Bosons with attraction between neighbours on the chain at filling 1

Each site of the infinite chain holds any number of bosons, n = b†b. A site has 2 neighbours.
H = −Σ_⟨ij⟩ K_ij − (3/2) Σ_⟨ij⟩ n_i n_j + Σ u_i, with K_ij = b_i†b_j + h.c. and u = 10n(n − 1).
Bound e, the lowest energy per site at mean density ⟨n⟩ = 1.

Bounds and percentage ranges are rounded outwards (lower ends down, upper ends up). Gaps and other percentages come from the printed numbers.

Anderson's bound writes H as a sum of overlapping cluster Hamiltonians h, each at least its lowest level. Single bonds need no chemical potential here. Each h conserves N = Σ n, so small N can be diagonalized (levels at or near the minimum are rounded down, to certified floors). For the tail of large N, h is bounded by a sum of one-site floors, since ±K_ij ≤ n_i + n_j, and 2n_i n_j ≤ n_i² + n_j².
A bond has h = −K₁₂ − (3/2)n₁n₂ + ½(u₁ + u₂). On |1, 1⟩, |2, 0⟩ (symmetrized) it is [−3/2, −2; −2, 10]. For N = 0…2 the lowest levels are 0, −1, −1.837898. For whole n the floor is 4.25n² − 6n ≥ 8n − 11 on each end, so h ≥ 8N − 22, which is at least 2 from N = 3 on. So e ≥ −1.837898 ≥ −1.83790.

For the star of bonds around a site, let h be 0.86u − 6.22n at the centre, plus the mean of 0.14u + 1.48n − K − 1.5n n_centre over its 2 neighbours. For N = 0…5 the lowest levels are 0, −6.29111, −6.43615, −6.450179, −5.29278, −3.89223. For whole n the floor is 7.85n² − 15.82n ≥ n − 8.97 on the centre and 0.325n² − 0.46n ≥ n − 1.62 on each of 2 tips, so h ≥ N − 12.21, which is at least −6.21 from N = 6 on. The stars add up to H with u replaced by u − 4.74n, so e ≥ 4.74 − 6.450179 ≥ −1.71018.

Trial states bound e from above. The best Gutzwiller product of one-site states that was found has n = 1. On-site energy 0, neighbours' interaction −1.5 and hopping 0 give e ≤ −1.50000. Products of clusters of 2 sites, holding 1/2 of the bonds, give −1.59223. A pair gas starts from n = 1 everywhere, with energy −1.5. Exciting a bond to (|2, 0⟩ + |0, 2⟩)/√2 costs Δ = 43/2, with matrix element τ = 2. Let ψ be the square root of a distribution that excites disjoint bonds with weight y² each, y = 0.091. As ψ ≥ 0 and no off-diagonal element of H is positive, other hops can be dropped, and a bond that is excited with probability w adds at most w(Δ − 2τ/y). The monomer–dimer recursion gives w ≥ 0.0080807. With 1 bond per site that adds at most −0.18146, so e ≤ −1.68146. Matrix-product states of bond dimension 2, 4, 8 and 12 give −1.60177, −1.68587, −1.68588 and −1.68588.

In the table, a cluster's bonds first have equal weights within a class, each with its share of its ends. Then each u, n, K_ij and n_i n_j gets its own weight. The chemical potential is optimized for every entry. Sectors up to the listed N are certified one by one, on symmetric states, which hold the lowest level by Perron–Frobenius. An asterisk means that the tail's floor is reached, so a higher N could do better. Gaps from the reweighted bounds to −1.68588 are relative to T = 0.371, the size of the hopping energy in the matrix-product state.
clusters | sites | N ≤ | states in the largest sector | e ≥ (equal) | e ≥ (reweighted) | gap | seconds
bonds | 2 | 24 | 13 | −1.83790 | −1.83790 | 41% | 0.05
stars | 3 | 6 | 16 | −1.74247 | −1.71016 | 6.5% | 0.06
4 consecutive sites | 4 | 12 | 231 | −1.72299 | −1.69045 | 1.2% | 0.4
5 consecutive sites | 5 | 19 | 4455 | −1.71367 | −1.68713 | 0.34% | 2
6 consecutive sites | 6 | 23 | 49140 | −1.70814 | −1.68653 | 0.18% | 36
7 consecutive sites | 7 | 19 | 88660 | −1.70442 | −1.68652* | 0.17% | 61
8 consecutive sites | 8 | 17 | 173052 | −1.70179 | −1.68663* | 0.20% | 100

For the 7 consecutive sites, leaving the weights of n, of u or of the bonds unoptimized gives −1.69205, −1.70154 or −1.69240. With all weights free, also making equivalent sites agree on every P(n) up to n = 4 gives −1.68613. Thus −1.68613 ≤ e ≤ −1.68588, and the Gutzwiller bound is too high by 50% to 51% of T.

With the hopping scaled by s, using reweighted 5 consecutive sites:
s | e ≥ | Gutzwiller e ≤ | its largest |⟨b⟩|
1/4 | −1.51165 | −1.50000 | 0
1/2 | −1.54661 | −1.50000 | 0
3/4 | −1.60503 | −1.50000 | 0
5/4 | −1.79343 | −1.50000 | 0
3/2 | −1.92464 | −1.50000 | 0
2 | −2.26413 | −1.56724 | 0.47
As e is concave in s, the true hopping energy at s = 1 is at least (−1.79343 + 1.68588)/0.25 = −0.4302 and at most (−1.68588 + 1.60503)/0.25 = −0.3234.